Spin-polarized electrons in the n = 0 Landau level at ν = 3/5 with Rytova–Keldysh repulsion: bounds in the thermodynamic limit

Spin-polarized electrons are restricted to the n = 0 Landau level of the infinite plane, at filling ν = 3/5. In units of the magnetic length ℓ and e²/ℓ, the potential's Fourier transform is 2πf(q)/q with f = 1/(1 + q), the level's form factor is F(q) exp(−q²/4) with F = 1, and a uniform background cancels the q = 0 term. Bound e, the least energy per particle of a translation-invariant state.

Bounds are rounded outwards (lower ones down, upper ones up). Gaps come from the printed numbers.

A full level has the exchange energy −X, with X = ½∫ f F² exp(−q²/2) dq ≈ 0.38532 (rounded up), and uniform Hartree–Fock has e₀ = −νX ≈ −0.2312. Fourier components b_G of the local filling add Σ b_G² U(G)/(2ν), where U is the direct minus the exchange potential. These periodic states (the crystals are triangular), averaged over translations, bound e from above. Each shows its first shells with |b_G| > 0.002, with U at the unrounded G, and r collects the other shells and the rounding.
Stripes of wave number 1.45, G ≈ 1.45, 2.90, 4.35: e₀ + (5/6)·[2·0.303²·(−0.469) + 2·0.094²·(−0.333) + 2·0.062²·(−0.226) + r] ≤ −0.311, with r ≈ −0.003.
Hole crystal, G ≈ 1.70, 2.95, 3.41: e₀ + (5/6)·[6·0.193²·(−0.466) + 6·0.048²·(−0.327) + 6·0.018²·(−0.286) + r] ≤ −0.3223, with r ≈ −0.0002.
Two-hole bubbles, G ≈ 1.20, 2.09, 2.41: e₀ + (5/6)·[6·0.177²·(−0.436) + 6·0.012²·(−0.429) + 6·0.042²·(−0.389) + r] ≤ −0.313, with r ≈ −0.012.
Three-hole bubbles, G ≈ 0.98, 1.70, 1.97: e₀ + (5/6)·[6·0.174²·(−0.346) + 6·0.019²·(−0.466) + 6·0.047²·(−0.442) + r] ≤ −0.299, with r ≈ −0.012.

The pair projector on relative angular momentum m has the Fourier transform 4π L_m(q²) exp(−q²/2), with Laguerre's L_m. A positive-definite interaction costs at least its Hartree energy less its self-energy, which for that projector is ν − (−1)^m per particle. Pairs with even m don't occur, so their energies can be changed freely, and the others can be lowered. So add any pair energies w_m with w_m ≤ 0 for odd m and P(q) = f F² + 2q Σ w_m L_m(q²) ≥ 0 for q ≥ 0. As hole pairs can't be negative, the number of pairs per particle at each odd m is also at least 2(2ν − 1)/ν = 2/3. Then e ≥ −X − (2/5) Σ_even w_m + (14/15) Σ_odd w_m.
With w₀, …, w₂ = −0.152, −0.024, 0, Σ w_m L_m(x) = −0.176 + 0.024 x, at x = q². An exact root count shows P ≥ 0, with a local minimum of 0.0033 at q ≈ 1.82. So e ≥ −0.38532 + (−2/5)·(−0.152) + (14/15)·(−0.024) ≥ −0.3470.
With w₀, …, w₄ = −0.179, −0.0346, −0.0057, 0, 0.001, Σ w_m L_m(x) = −0.2183 + 0.042 x + 0.0003 x²/2! − 0.004 x³/3! + 0.001 x⁴/4!, at x = q². An exact root count shows P ≥ 0, with local minima of 0.00023 at q ≈ 1.71 and 0.0053 at q ≈ 2.99. So e ≥ −0.38532 + (−2/5)·(−0.1837) + (14/15)·(−0.0346) ≥ −0.3442.

The table gives the best such bound, with w_m to six places, as more m are used, so its rows are separate certificates that can beat the more coarsely rounded working above. It also describes the dual optimum (uncertified): the rings where P = 0, which carry all its structure factor, and its pairs per particle in each channel, which would be 6/5 without correlations.
m ≤ | e ≥ | gap | first rings, q | pairs, m = 1, 3, … | time
0 | −0.3854 | 69% | – | – | 0.2 s
2 | −0.3466 | 27% | 1.82 | 0.67 | 0.1 s
4 | −0.3441 | 24% | 1.71, 3.01 | 0.67, 1.26 | 0.3 s
6 | −0.3441 | 24% | 1.72, 3.01 | 0.67, 1.26, 2.48 | 0.2 s
8 | −0.3441 | 24% | 1.71, 3.01 | 0.67, 1.26, 2.46, 0.67 | 0.3 s
12 | −0.3438 | 24% | 1.68, 2.51, 3.18 | 0.67, 1.35, 2.10, 0.73 | 0.3 s
20 | −0.3438 | 24% | 1.68, 2.50, 3.17 | 0.67, 1.35, 2.10, 0.72 | 0.4 s
32 | −0.3437 | 23% | 1.67, 2.34, 2.76 | 0.67, 1.36, 2.08, 0.74 | 0.7 s
So −0.3437 ≤ e ≤ −0.3223, with the lower bound from the row m ≤ 32, whose own certificate isn't printed. Gaps are shares of e₀ − (−0.3223) = 0.0911, and include the trial state's error.

Other fillings, with m ≤ 20:
ν | e ≥ | e ≤ | best state tried
1/6 | −0.2448 | −0.2349 | electron crystal
1/4 | −0.2813 | −0.2635 | electron crystal
1/3 | −0.3073 | −0.2810 | electron crystal
2/5 | −0.3230 | −0.2909 | electron crystal
1/2 | −0.3412 | −0.3030 | electron crystal